From DG towards DQG, one inequality at a time: hypofluorous acid (HOF) with F–O–H at 150°, (10e, 7o)

The model geometry is Cs, with these bond lengths in Å: O–F 1.40; O–H 0.97. Angle: H–O–F 99°. From there the angle F–O–H is set to 150°. H is the Coulomb Hamiltonian of 10 electrons in the 7 natural orbitals of a ¹A′ CASSCF/def2-SVP solution, with 4 inner orbitals (4 a′) kept full. This finite model is defined by its integrals in double precision, and its lower bounds say nothing about the continuum.

Orbitals (Cs labels; main atomic weights):
1 (a″): π(O–F); F 2p 67%, O 2p 33%
2 (a′): on O; O 2s 64%, O 2p 19%
3 (a″): π*(O–F); O 2p 67%, F 2p 33%
4 (a′): σ(O–H); O 2p 65%, H 1s 26%
5 (a′): σ(O–F); F 2p 52%, O 2p 45%
6 (a′): σ*(O–F); F 2p 42%, O 2p 38%
7 (a′): σ*(O–H); H 1s 56%, O 2p 23%, non-valence 13%

The determinant Φ with occupations |2222200⟩ lies at −174.5074 hartree. E is H's lowest singlet eigenvalue, in millihartree (mEh) from there, and −E will be called the correlation energy. Starting from the DG lower bound, how much does each short violated inequality of type Q buy?

Energy bounds are rounded outwards (lower ones down, upper ones up). The gaps and percentages that follow come from the printed numbers.

⟨H⟩ is linear in the one- and two-electron density matrices (the moments), so its minimum under conditions that every state obeys is a lower bound, here certified in interval arithmetic. The minimizing moments are called the optimum. With annihilators a, occupations n = a†a and their total N, ⟨B†B⟩ ≥ 0 for any linear combination B of monomials aa (D), a†a† (Q) or a†a (G). The moments are spin-invariant, and obey the sum rules ⟨X(N − 10)⟩ = ⟨XS_z⟩ = 0 for X = 1 or a†a.

Full CI (106 ¹A′ functions) gives a state Ψ with the leading weights |2222200⟩ 0.941, |2222020⟩ 0.043, |2220202⟩ 0.0072, |2221111⟩ 0.0026, |2202220⟩ 0.0016, |2220211⟩ 0.0016 and occupations 2.000, 1.998, 1.996, 1.977, 1.909, 0.099, 0.021. Ψ proves E ≤ −87.92 and is numerically exact, so a lower bound's gap to that is its own slack. DG gives E ≥ −125.2, a gap of 42% of the correlation energy, and DQG gives E ≥ −91.15 (3.7%, in 0.1 s). Each step below finds a few monomials that expose a violation in the last optimum, imposes the condition on all their combinations (a small block of its matrix), and minimizes again. Progress is given as a share of the way from DG to DQG. Moments are uncertified, and those of the DG optimum include the occupations 1.958, 1.983, 1.864, 1.967, 1.929, 0.268, 0.032.

Step 1. The optimum violates Q on orbitals 5 [σ(O–F)] and 6 [σ*(O–F)]. For B = a†₅↑a†₆↑, B†B = (1−n₅↑)(1−n₆↑) = 1 − n₅↑ − n₆↑ + n₅↑n₆↑ has the rounded mean 0.000 in Ψ, but −0.030 in that optimum. Then E ≥ −113.8, up by 11.4, and 33% of the way.

Step 2. The optimum violates Q on orbitals 5 [σ(O–F)] and 6 [σ*(O–F)]. Take B₁ = a†₆↑a†₆↓ and B₂ = a†₅↑a†₅↓.
rounded mean of | Ψ | after step 1
B₁†B₁ = (1−n₆↑)(1−n₆↓) = 1 − n₆↑ − n₆↓ + n₆↑n₆↓ | 0.948 | 0.892
B₂†B₂ = (1−n₅↑)(1−n₅↓) = 1 − n₅↑ − n₅↓ + n₅↑n₅↓ | 0.044 | 0.025
B₁†B₂ = a₆↓a₆↑a†₅↑a†₅↓ = a†₅↑a†₅↓a₆↓a₆↑ | −0.204 | −0.210
In the last column the cross term's size exceeds the Cauchy–Schwarz limit √(0.892×0.025) = 0.149. For B = B₁ + 3B₂, ⟨B†B⟩ = 0.892 + 9×0.025 − 6×0.210 = −0.143, against 0.120 in Ψ. Then E ≥ −112.0, up by 1.8, and 39% of the way.

Step 3. The optimum violates Q on orbitals 3 [π*(O–F)], 5 [σ(O–F)] and 6 [σ*(O–F)]. Take B₁ = a†₆↑a†₆↓, B₂ = a†₅↑a†₅↓ and B₃ = a†₃↑a†₃↓.
rounded mean of | Ψ | after step 2
B₁†B₁ = (1−n₆↑)(1−n₆↓) = 1 − n₆↑ − n₆↓ + n₆↑n₆↓ | 0.948 | 0.901
B₂†B₂ = (1−n₅↑)(1−n₅↓) = 1 − n₅↑ − n₅↓ + n₅↑n₅↓ | 0.044 | 0.047
B₃†B₃ = (1−n₃↑)(1−n₃↓) = 1 − n₃↑ − n₃↓ + n₃↑n₃↓ | 0.002 | 0.021
B₁†B₂ = a₆↓a₆↑a†₅↑a†₅↓ = a†₅↑a†₅↓a₆↓a₆↑ | −0.204 | −0.205
B₁†B₃ = a₆↓a₆↑a†₃↑a†₃↓ = a†₃↑a†₃↓a₆↓a₆↑ | −0.039 | −0.128
B₂†B₃ = a₅↓a₅↑a†₃↑a†₃↓ = a†₃↑a†₃↓a₅↓a₅↑ | 0.008 | −0.031
For B = B₁ + 2B₂ + 2B₃, the last column gives ⟨B†B⟩ = 0.901 + 4×0.047 + 4×0.021 − 4×0.205 − 4×0.128 − 8×0.031 = −0.407, against 0.224 in Ψ. Then E ≥ −109.9, up by 2.1, and 45% of the way.

Step 4. The optimum violates Q on orbitals 1 [π(O–F)], 5 [σ(O–F)] and 6 [σ*(O–F)]. Take B₁ = a†₆↑a†₆↓, B₂ = a†₅↑a†₅↓ and B₃ = a†₁↑a†₁↓.
rounded mean of | Ψ | after step 3
B₁†B₁ = (1−n₆↑)(1−n₆↓) = 1 − n₆↑ − n₆↓ + n₆↑n₆↓ | 0.948 | 0.910
B₂†B₂ = (1−n₅↑)(1−n₅↓) = 1 − n₅↑ − n₅↓ + n₅↑n₅↓ | 0.044 | 0.046
B₃†B₃ = (1−n₁↑)(1−n₁↓) = 1 − n₁↑ − n₁↓ + n₁↑n₁↓ | 0.000 | 0.006
B₁†B₂ = a₆↓a₆↑a†₅↑a†₅↓ = a†₅↑a†₅↓a₆↓a₆↑ | −0.204 | −0.204
B₁†B₃ = a₆↓a₆↑a†₁↑a†₁↓ = a†₁↑a†₁↓a₆↓a₆↑ | −0.012 | −0.095
B₂†B₃ = a₅↓a₅↑a†₁↑a†₁↓ = a†₁↑a†₁↓a₅↓a₅↑ | 0.003 | −0.011
For B = B₁ + 3B₂ + 3B₃, the last column gives ⟨B†B⟩ = 0.910 + 9×0.046 + 9×0.006 − 6×0.204 − 6×0.095 − 18×0.011 = −0.614, against 0.102 in Ψ. Then E ≥ −108.3, up by 1.6, and 50% of the way.

Step 5. The optimum violates Q on orbitals 2 [on O], 5 [σ(O–F)] and 6 [σ*(O–F)]. Take B₁ = a†₆↑a†₆↓, B₂ = a†₅↑a†₅↓ and B₃ = a†₂↑a†₂↓.
rounded mean of | Ψ | after step 4
B₁†B₁ = (1−n₆↑)(1−n₆↓) = 1 − n₆↑ − n₆↓ + n₆↑n₆↓ | 0.948 | 0.915
B₂†B₂ = (1−n₅↑)(1−n₅↓) = 1 − n₅↑ − n₅↓ + n₅↑n₅↓ | 0.044 | 0.045
B₃†B₃ = (1−n₂↑)(1−n₂↓) = 1 − n₂↑ − n₂↓ + n₂↑n₂↓ | 0.001 | 0.003
B₁†B₂ = a₆↓a₆↑a†₅↑a†₅↓ = a†₅↑a†₅↓a₆↓a₆↑ | −0.204 | −0.203
B₁†B₃ = a₆↓a₆↑a†₂↑a†₂↓ = a†₂↑a†₂↓a₆↓a₆↑ | −0.016 | −0.074
B₂†B₃ = a₅↓a₅↑a†₂↑a†₂↓ = a†₂↑a†₂↓a₅↓a₅↑ | 0.004 | −0.006
For B = B₁ + 3B₂ + 3B₃, the last column gives ⟨B†B⟩ = 0.915 + 9×0.045 + 9×0.003 − 6×0.203 − 6×0.074 − 18×0.006 = −0.423, against 0.105 in Ψ. Then E ≥ −106.8, up by 1.5, and 54% of the way.

Step 6. The optimum violates Q on orbitals 1 [π(O–F)], 3 [π*(O–F)] and 6 [σ*(O–F)]. Take B₁ = a†₆↑a†₆↓, B₂ = a†₃↑a†₃↓ and B₃ = a†₁↑a†₁↓.
rounded mean of | Ψ | after step 5
B₁†B₁ = (1−n₆↑)(1−n₆↓) = 1 − n₆↑ − n₆↓ + n₆↑n₆↓ | 0.948 | 0.917
B₂†B₂ = (1−n₃↑)(1−n₃↓) = 1 − n₃↑ − n₃↓ + n₃↑n₃↓ | 0.002 | 0.018
B₃†B₃ = (1−n₁↑)(1−n₁↓) = 1 − n₁↑ − n₁↓ + n₁↑n₁↓ | 0.000 | 0.006
B₁†B₂ = a₆↓a₆↑a†₃↑a†₃↓ = a†₃↑a†₃↓a₆↓a₆↑ | −0.039 | −0.103
B₁†B₃ = a₆↓a₆↑a†₁↑a†₁↓ = a†₁↑a†₁↓a₆↓a₆↑ | −0.012 | −0.063
B₂†B₃ = a₃↓a₃↑a†₁↑a†₁↓ = a†₁↑a†₁↓a₃↓a₃↑ | 0.001 | −0.015
For B = B₁ + 4B₂ + 4B₃, the last column gives ⟨B†B⟩ = 0.917 + 16×0.018 + 16×0.006 − 8×0.103 − 8×0.063 − 32×0.015 = −0.507, against 0.604 in Ψ. Then E ≥ −105.4, up by 1.4, and 58% of the way.

Step 7. The optimum violates Q on orbitals 1 [π(O–F)], 3 [π*(O–F)], 5 [σ(O–F)] and 6 [σ*(O–F)]. Take B₁ = a†₅↑a†₆↓ and B₂ = a†₁↑a†₃↓.
rounded mean of | Ψ | after step 6
B₁†B₁ = (1−n₅↑)(1−n₆↓) = 1 − n₅↑ − n₆↓ + n₅↑n₆↓ | 0.001 | 0.001
B₂†B₂ = (1−n₁↑)(1−n₃↓) = 1 − n₁↑ − n₃↓ + n₁↑n₃↓ | 0.000 | 0.000
B₁†B₂ = a₆↓a₅↑a†₁↑a†₃↓ = a†₁↑a†₃↓a₆↓a₅↑ | 0.000 | −0.010
In the last column B₂ has a mean square of about zero, which by Cauchy–Schwarz leaves no room for such a cross term. For B = B₁ + B₂, ⟨B†B⟩ = 0.001 + 0.000 − 2×0.010 = −0.019, against 0.001 in Ψ. Then E ≥ −104.9, up by 0.5, and 60% of the way.

Step 8. The optimum violates Q on orbitals 2 [on O], 3 [π*(O–F)] and 5 [σ(O–F)]. Take B₁ = a†₃↑a†₅↑ and B₂ = a†₂↑a†₃↑.
rounded mean of | Ψ | after step 7
B₁†B₁ = (1−n₃↑)(1−n₅↑) = 1 − n₃↑ − n₅↑ + n₃↑n₅↑ | 0.000 | −0.002
B₂†B₂ = (1−n₂↑)(1−n₃↑) = 1 − n₂↑ − n₃↑ + n₂↑n₃↑ | 0.000 | −0.002
B₁†B₂ = (1 − n₃↑)a†₂↑a₅↑ | 0.000 | −0.006
The last column's −0.002 for B₁ is already impossible, and the cross term makes it worse. For B = B₁ + B₂, ⟨B†B⟩ = −0.002 − 0.002 − 2×0.006 = −0.016, against 0.000 in Ψ. Then E ≥ −103.5, up by 1.4, and 64% of the way.

Step 9. The optimum violates Q on orbitals 3 [π*(O–F)], 4 [σ(O–H)] and 6 [σ*(O–F)]. Take B₁ = a†₆↑a†₆↓, B₂ = a†₄↑a†₄↓ and B₃ = a†₃↑a†₃↓.
rounded mean of | Ψ | after step 8
B₁†B₁ = (1−n₆↑)(1−n₆↓) = 1 − n₆↑ − n₆↓ + n₆↑n₆↓ | 0.948 | 0.929
B₂†B₂ = (1−n₄↑)(1−n₄↓) = 1 − n₄↑ − n₄↓ + n₄↑n₄↓ | 0.010 | 0.013
B₃†B₃ = (1−n₃↑)(1−n₃↓) = 1 − n₃↑ − n₃↓ + n₃↑n₃↓ | 0.002 | 0.011
B₁†B₂ = a₆↓a₆↑a†₄↑a†₄↓ = a†₄↑a†₄↓a₆↓a₆↑ | −0.026 | −0.074
B₁†B₃ = a₆↓a₆↑a†₃↑a†₃↓ = a†₃↑a†₃↓a₆↓a₆↑ | −0.039 | −0.086
B₂†B₃ = a₄↓a₄↑a†₃↑a†₃↓ = a†₃↑a†₃↓a₄↓a₄↑ | 0.002 | −0.010
For B = B₁ + 4B₂ + 4B₃, the last column gives ⟨B†B⟩ = 0.929 + 16×0.013 + 16×0.011 − 8×0.074 − 8×0.086 − 32×0.010 = −0.287, against 0.684 in Ψ. Then E ≥ −103.1, up by 0.4, and 65% of the way.

Step 10. The optimum violates Q on orbitals 2 [on O], 5 [σ(O–F)] and 6 [σ*(O–F)]. Take B₁ = a†₂↑a†₂↓ and B₂ = a†₅↑a†₆↓.
rounded mean of | Ψ | after step 9
B₁†B₁ = (1−n₂↑)(1−n₂↓) = 1 − n₂↑ − n₂↓ + n₂↑n₂↓ | 0.001 | 0.004
B₂†B₂ = (1−n₅↑)(1−n₆↓) = 1 − n₅↑ − n₆↓ + n₅↑n₆↓ | 0.001 | 0.001
B₁†B₂ = a₂↓a₂↑a†₅↑a†₆↓ = a†₅↑a†₆↓a₂↓a₂↑ | 0.000 | −0.008
In the last column the cross term's size exceeds the Cauchy–Schwarz limit √(0.004×0.001) = 0.002. For B = B₁ + B₂, ⟨B†B⟩ = 0.004 + 0.001 − 2×0.008 = −0.011, against 0.002 in Ψ. Then E ≥ −102.8, up by 0.3, and 66% of the way.

Some later steps, taken in the same way:
step | type | the block's lowest eigenvalue | E ≥ | of the way | gap over −E
15 | Q | −0.0031 | −100.9 | 71% | 15%
20 | Q | −0.0034 | −100.1 | 74% | 14%
30 | Q | −0.0028 | −98.6 | 78% | 12%
40 | Q | −0.0019 | −97.9 | 80% | 11%

At step 10, withdrawing the block of step 1, 2, 3, 4, 5, 6, 7, 8, 9 or 10 would cost 0.2, under 0.1, 1.4, 1.0, 2.0, 1.2, 0.6, 1.3, 0.4 or 0.3 mEh. After step 40, the whole matrix still has an eigenvalue of −0.015 in Q.